Stretching zero-point energy of methyl glyoxylate

Consider the 9 bonds of methyl glyoxylate (SMILES COC(=O)C=O), with the dihedrals O(terminal)–C–C–O near 180° and O–C–O–C near 0°, leaving out all other motion: 1 is C–C (1.535 Å, a = 1.94 Å⁻¹); 2 is C–O (1.199 Å, a = 2.22 Å⁻¹); 3 is C–O (1.207 Å, a = 2.24 Å⁻¹); 4 is C–O (1.329 Å, a = 2.27 Å⁻¹); 5 is C–O (1.431 Å, a = 1.99 Å⁻¹); 6 is C–H (1.118 Å, a = 1.97 Å⁻¹); 7 and 8 are C–H (1.101 Å, a = 1.94 Å⁻¹); 9 is C–H (1.096 Å, a = 1.92 Å⁻¹). With Δrᵢ a bond's extension and aᵢ its Morse parameter, let xᵢ = aᵢΔrᵢ ∈ ℝ, pᵢ = −i∂/∂xᵢ and yᵢ = 1 − exp(−xᵢ). Wilson's kinetic matrix and B3LYP/def2-SVP force constants, rounded and without couplings under 0.4%, give symmetric matrices g and f. In cm⁻¹, H = p·gp + y·fy, with

p·gp = 10.6p₁² + 12.1p₂² + 12.3p₃² + 12.7p₄² + 9.74p₅² + 70.4p₆² + 68.2(p₇² + p₈²) + 66.8p₉² − 6.9(p₁p₂ + p₂p₆) − 6.4p₁p₃ − 4.8p₁p₄ − 3.9p₁p₆ − 8.4p₃p₄ − 4.2p₄p₅ − 3.8(p₅p₇ + p₅p₈) − 3p₅p₉ − 3.4p₇p₈ − 3.7(p₇p₉ + p₈p₉),
y·fy = 25900y₁² + 73600y₂² + 69000y₃² + 34700y₄² + 32500y₅² + 31100y₆² + 35600(y₇² + y₈²) + 37500y₉² + 9000y₁y₂ + 6600y₁y₃ + 3400y₁y₄ − 790y₁y₅ + 660y₁y₆ + 1100y₂y₄ + 6200y₂y₆ + 13000y₃y₄ − 1500y₃y₅ + 910y₃y₆ + 3600y₄y₅ + 420y₄y₆ − 820(y₄y₇ + y₄y₈) + 2300(y₅y₇ + y₅y₈) + 1600y₅y₉ + 380y₇y₈.

Bound its lowest eigenvalue E. All claims are about this model, not about experiment.

Bounds, including any figure marked "at least", are rounded outwards (lower ones down, upper ones up); within lower bounds, ε and d·η/2 are rounded up, and the bonds' energies down. The percentages below come from the printed numbers.

Uncoupled, each bond would be a Morse oscillator with energy √(gᵢᵢfᵢᵢ) − gᵢᵢ/4, in all 521.316 + 940.670 + 918.174 + 660.670 + 560.193 + 1462.076 + 2·1541.128 + 1566.019 = 9711.374. Since |2gᵢⱼpᵢpⱼ| ≤ ε(gᵢᵢpᵢ² + gⱼⱼpⱼ²) for ε = |gᵢⱼ|/√(gᵢᵢgⱼⱼ), and likewise for f, paying for the cross terms leaves the shares (0.135, 0.576, 0.382, 0.267, 0.604, 0.809, 0.873, 0.873, 0.885) of the gᵢᵢ and (0.734, 0.82, 0.762, 0.714, 0.825, 0.906, 0.948, 0.948, 0.977) of the fᵢᵢ. So E ≥ 164.57 + 646.81 + 495.85 + 289 + 395.69 + 1252.55 + 2·1402.63 + 1456.93 = 7506.66, and with one quantum in bond 1 the next level is at least 7833.68.

Completing a square with any vector field F(x) gives p·gp ≥ div F − F·g⁻¹F. Take F = N(y − η) for a matrix N with diagonal d, so that div F = Σdᵢ(1 − yᵢ), and put η = f⁻¹d/2. What remains is a quadratic form, and

E ≥ tr N − d·η/2 whenever f − Nᵀg⁻¹N ⪰ 0.

For N = diag(251.4, 748.3, 624.9, 392.4, 428.2, 1382.8, 1485.1, 1485.1, 1512) that matrix has the pivots 17500, 19600, 21900, 14900, 10400, 1290, 2620, 2040, 3.88, and E ≥ 8310.2 − 65.85. The choice N = √(gf) makes the matrix vanish. Its trace is half the sum of the harmonic frequencies 824.0, 1092.5, 1311.1, 1849.5, 1871.2, 2954.2, 3047.6, 3146.5, 3198.1, which before their rounding is at least 9647.39. It has d = (477.35, 927.10, 892.82, 625.78, 552.63, 1475.35, 1557.17, 1557.17, 1582.03) and η = (0.00699, 0.00484, 0.00533, 0.00765, 0.00624, 0.0230, 0.0216, 0.0216, 0.0210), whose unrounded values give d·η/2 ≤ 77.69.

From above, take the product of exp(−bᵢ(1 − mᵢ)xᵢ + bᵢyᵢ), with b = (49.43, 77.99, 74.9, 52.27, 57.76, 21.02, 22.85, 22.85, 23.69) and means ⟨y⟩ = m = (0.00784, 0.0049, 0.00545, 0.00812, 0.00638, 0.0231, 0.0217, 0.0217, 0.021). Its energy is 4818.29 (kinetic) + 4818.07 (variances) + 78.99 (m·fm). Ritz's method multiplies it by polynomials in y. Each distance below is to the best opposite bound, 9569.70 or 9570.41, relative to the anharmonic correction 77.69.

method | bound | distance | time
N diagonal | ≥ 8244.35 | 1710% | 30 ms
N on bonds that meet (35 entries) | ≥ 9518.8 | 66% | 70 ms
N full (81 entries) | ≥ 9569.70 | 0.91% | 30 ms
degree 0 (1 function) | ≤ 9715.4 | 188% | 60 ms
degree 2 (55 functions) | ≤ 9584.2 | 19% | 90 ms
degree 4 (715 functions) | ≤ 9571.8 | 2.7% | 100 ms
degree 6 (5005 functions) | ≤ 9570.41 | 0.91% | 600 ms

Temple's inequality cannot start, since 7833.68 is 1740 below the trial energy. So 9569.70 ≤ E ≤ 9570.41 for methyl glyoxylate, and the uncoupled value is too high by at least 140.

Forcing some entries of N to zero, and maximizing its trace again, shows what the 5 kinds of pair with the largest |NᵢⱼNⱼᵢ| are worth; the loss is the fall in the lower bound. Couplings are relative to the geometric mean of the diagonal, and the correlation of the y's is the Ritz state's.

pairs | bonds | in g | in f | correlation | loss
(3,4) | C–O, C–O | −0.336 | 0.133 | −0.236 | 170
(1,3) | C–C, C–O | −0.280 | 0.078 | −0.180 | 160
(1,4) | C–C, C–O | −0.207 | 0.057 | −0.148 | 110
(1,2) | C–C, C–O | −0.305 | 0.103 | −0.202 | 140
(4,5) | C–O, C–O | −0.189 | 0.054 | −0.128 | 63

For other masses, recalculate the full N, and the Ritz value at degree 6 with b and m adapted to the new g. A deuteron on bond 6 makes g₆₆ = 37.97 and 9179.23 ≤ E ≤ 9179.96. A deuteron on bond 7 makes g₇₇ = 36.75 and 9161.67 ≤ E ≤ 9162.37. A deuteron on bond 9 makes g₉₉ = 35.99 and 9155.30 ≤ E ≤ 9156.00. In this model deuterium therefore prefers bond 9 (C–H), by at least 5.6 cm⁻¹.

Gaps and ratios use the printed bounds unless stated. Intermediate decimals and uncertified values are each rounded from full precision. The final lower bound is that of the full N, kept to eight decimals.